Partition function of an Ising spin glass on the complete graph of 7 sites

Spins σ = ±1 on sites a to g have H = −ΣJσσ′ over 21 bonds.
J = 1: ab, ac, ad, af, ag, bc, bd, be, ce, cf, de, ef, fg
J = −1: ae, bf, bg, cd, cg, df, dg, eg
Bound ln Z at kT = 2.

Bounds are rounded outwards (lower ones down, upper ones up), and the gaps between them come from the printed numbers.

As a trial state, keep only the tree af, bd, be, bg, ce, fg. Correlations multiply along it, with t = tanh(1/2) = 0.4621, so the other bonds' J⟨σσ⟩ are: ab via fg, −t³; ac via fgbe, −t⁵; ad via fgb, −t⁴; ae via fgb, t⁴; ag via f, t²; bc via e, t²; bf via g, t²; cd via eb, −t³; cf via ebg, −t⁴; cg via eb, t³; de via b, t²; df via bg, t³; dg via b, t²; ef via bg, −t³; eg via b, t². Gibbs–Bogoliubov adds (6t² − t³ − t⁴ − t⁵)/T to 7 ln 2 + 6 ln cosh(1/2), so ln Z ≥ 6.130. Retuning the tree's correlations gives 6.623, with bg moving most, to −0.92.

If a random tree contains each bond with probability ρ, then H is the mean of tree models with couplings J/ρ, and convexity bounds ln Z from above. With the four trees
ac, af, bd, bf, cg, ef
ab, be, cd, ce, dg, fg
ae, ag, bc, bg, de, df
ad, ae, bf, ce, cf, eg
equally likely, ln Z ≤ 7 ln 2 + (9/2) ln cosh(2) + (3/2) ln cosh(1) ≤ 11.466. Over all 16,807 spanning trees, ρ is the effective resistance: 2/7 on every bond. That gives 11.372.

Any n sites can hold Σρ ≤ n − 1, and within that limit the best ρ evens out |J|/ρ. The densest part is the whole graph, with Σ|J| = 21 for six tree bonds. So ln Z ≤ 7 ln 2 + 6 ln cosh(7/4) ≤ 11.372, whatever the signs.

Splitting Z by the relative signs of some spins merges them into one, which feels the sum of their fields. Each line bounds one branch's ln Z with its own best ρ, after any constant ΣJσσ′/T among the merged spins.
a = b: field 2c + 2d; 1/2 + 6 ln 2 + 5 ln cosh(7/5) ≤ 8.4884
a = −b: field −2e + 2f + 2g; −1/2 + 6 ln 2 + 5 ln cosh(8/5) ≤ 8.3930
a = b = c: field d + e + f − g; 3/2 + 5 ln 2 + 4 ln cosh(5/4) ≤ 7.509
a = b = −c: field 3d − e − f + g; −1/2 + 5 ln 2 + 4 ln cosh(3/2) ≤ 6.388
a = −b = c: field −d − e + 3f + g; −1/2 + 5 ln 2 + 4 ln cosh(3/2) ≤ 6.388
a = −b = −c: field d − 3e + f + 3g; −1/2 + 5 ln 2 + 4 ln cosh(7/4) ≤ 7.313
a = b = c = f: field 2e; 2 + 4 ln 2 + ln cosh(1) + 2 ln cosh(3/4) ≤ 5.723
a = b = c = −f: field 2d − 2g; 1 + 4 ln 2 + 2 ln cosh(5/4) + ln cosh(1) ≤ 5.478
a = b = −c = f: field 2d + 2g; −1 + 4 ln 2 + 2 ln cosh(5/4) + ln cosh(1) ≤ 3.478
a = b = −c = −f: field 4d − 2e; 4 ln 2 + ln cosh(2) + ln cosh(3/2) + ln cosh(1) ≤ 5.387
a = −b = c = f: field −2d + 2g; 1 + 4 ln 2 + 2 ln cosh(5/4) + ln cosh(1) ≤ 5.478
a = −b = c = −f: field −2e; −2 + 4 ln 2 + ln cosh(1) + 2 ln cosh(3/4) ≤ 1.723
a = −b = −c = f: field −2e + 4g; 4 ln 2 + ln cosh(2) + ln cosh(3/2) + ln cosh(1) ≤ 5.387
a = −b = −c = −f: field 2d − 4e + 2g; −1 + 4 ln 2 + ln cosh(2) + 2 ln cosh(7/4) ≤ 5.271
The table sums Z over the branches, giving each its own retuned tree for the lower bound. The spins are picked greedily for the upper bound, in an untimed search. Gaps are relative to ln Z − 7 ln 2, which by enumeration is 2.147.
spins merged | ln Z ≥ | ln Z ≤ | gap | time
ab | 6.775 | 9.135 | 110% | 0.07 s
abc | 6.888 | 8.415 | 71% | 0.1 s
abcf | 6.958 | 7.283 | 15% | 0.1 s

Of 35 rings of 3 bonds, 18 are frustrated; of 105 rings of 4 bonds, 56 are frustrated. Enumeration gives the levels −9 (×8), −5 (×24), −1 (×46), 3 (×30), … and ln Z = 6.999. Bethe's choice ρ = 1 gives 7.374, which the bounds already show to be too high. At other temperatures, without branching, ln Z is bounded as follows.
T | tree ≥ | exact | reweighted ≤
8 | 4.91 | 5.01 | 5.41
4 | 5.19 | 5.46 | 6.91
1 | 10.68 | 11.13 | 21.70
1/2 | 19.43 | 20.08 | 42.70